Barta's bound for the Heisenberg model on a 13-site fragment of the honeycomb lattice

For 13 spins 1/2, H = Σ Sᵢ·Sⱼ over 13 bonds: 1–2, 2–4, 3–6, 4–5, 4–7, 5–8, 6–7, 6–9, 7–10, 8–11, 10–11, 10–12, 12–13. Bound the lowest energy E with total Sᶻ = 1/2, and the step from E to the lowest energy with Sᶻ = 3/2.

Bounds are rounded outwards (lower ones down, upper ones up) unless marked “about”. Errors and the step's range come from the printed bounds.

Rotating the sublattice {1,4,6,8,10,13} by π about z (Marshall) makes every exchange element −1/2, so E ≥ min Hψ/ψ for any ψ > 0 on the 1716 configurations with 6 spins down. By Lieb–Mattis the ground state has spin (7 − 6)/2 = 1/2, so E is its energy. If a counts antiparallel bonds, ψ = 1 has Hψ/ψ = 3.25 − a. As a is at most 13 and averages 13×2×6×7/(13×12) = 7, −9.75 ≤ E ≤ −3.750.

Take ψ = tᵃ with t = 1.34. Exchanging an antiparallel bond's spins adds −½t^(the change in a) to the diagonal energy. The worst configuration at each a:
a | configurations | down spins of the worst | Hψ/ψ
13 | 1 | {1,4,6,8,10,13} | −3.25 − ½(2t⁻¹ + 4t⁻² + 4t⁻³ + 3t⁻⁴) ≥ −6.407
12 | 5 | {2,5,6,7,11,12} | −2.75 − ½(2 + 2t⁻¹ + 4t⁻² + 4t⁻³) ≥ −6.442
11 | 26 | {1,5,6,7,11,12} | −2.25 − ½(t + 3 + 2t⁻¹ + 3t⁻² + 2t⁻³) ≥ −6.418
10 | 89 | {1,5,6,7,11,13} | −1.75 − ½(2t + 4 + 2t⁻¹ + 2t⁻²) ≥ −6.394
9 | 220 | {1,4,6,7,8,13} | −1.25 − ½(t⁴ + t + 3 + 3t⁻¹ + t⁻²) ≥ −6.430
8 | 339 | {1,6,7,8,10,12} | −0.75 − ½(t⁴ + 3t + 3 + t⁻²) ≥ −6.151
7 | 348 | {1,3,5,10,11,12} | −0.25 − ½(t⁴ + t² + 3t + 1 + t⁻²) ≥ −5.549
6 | 343 | {1,4,5,7,10,12} | 0.25 − ½(t⁴ + t³ + t² + 2t + t⁻¹) ≥ −5.177
5 | 227 | {1,3,6,7,10,11} | 0.75 − ½(t⁴ + t³ + 2t² + t) ≥ −4.531
4 | 90 | {1,2,4,7,10,11} | 1.25 − ½(t⁴ + 2t³ + t²) ≥ −3.666
3 | 26 | {3,5,6,8,9,11} | 1.75 − ½(t⁴ + 2t³) ≥ −2.269
2 | 2 | {1,2,4,5,8,11} | 2.25 − ½(t⁴ + t³) ≥ −0.566
So E ≥ −6.442. Raising t worsens the row a = 9, and lowering it a = 12. Numerically, those values of a hold 19% and 15% of the true state's weight.

For comparison, H is the sum of the stars of 1, 2 and 3 bonds around {1,4,6,8,10,13}, with the minima −(1 + 2)/4, −(2 + 2)/4 and −(3 + 2)/4, so E ≥ −2×0.75 − 1 − 3×1.25 = −6.25.

The eigenvector certifies −5.62867 ≤ E ≤ −5.62866. Barta's and Rayleigh's bounds, each optimized, with parameters counted after symmetry and errors relative to that upper end:
  tᵃ (1 parameter): −6.436 (14%) and −5.231 (7.1%)
  a factor per bond and site (14 parameters): −5.947 (5.7%) and −5.498 (2.3%)
  + pairs at distance 2 (24 parameters, 0.2 s): −5.886 (4.6%) and −5.595 (0.60%)
  + all pairs (38 parameters, 0.2 s): −5.759 (2.3%) and −5.6226 (0.11%)
Rayleigh's best t is about 1.638, and at its unrounded value Barta's bound is about −8.8.

With 5 spins down, such functions give [−5.334, −5.155]. So by them alone the step lies between −5.334 + 5.6226 = 0.2886 and −5.155 + 5.759 = 0.604. That sector's eigenvector certifies [−5.16728, −5.16727], and the two eigenvectors narrow the difference to [0.46138, 0.4614].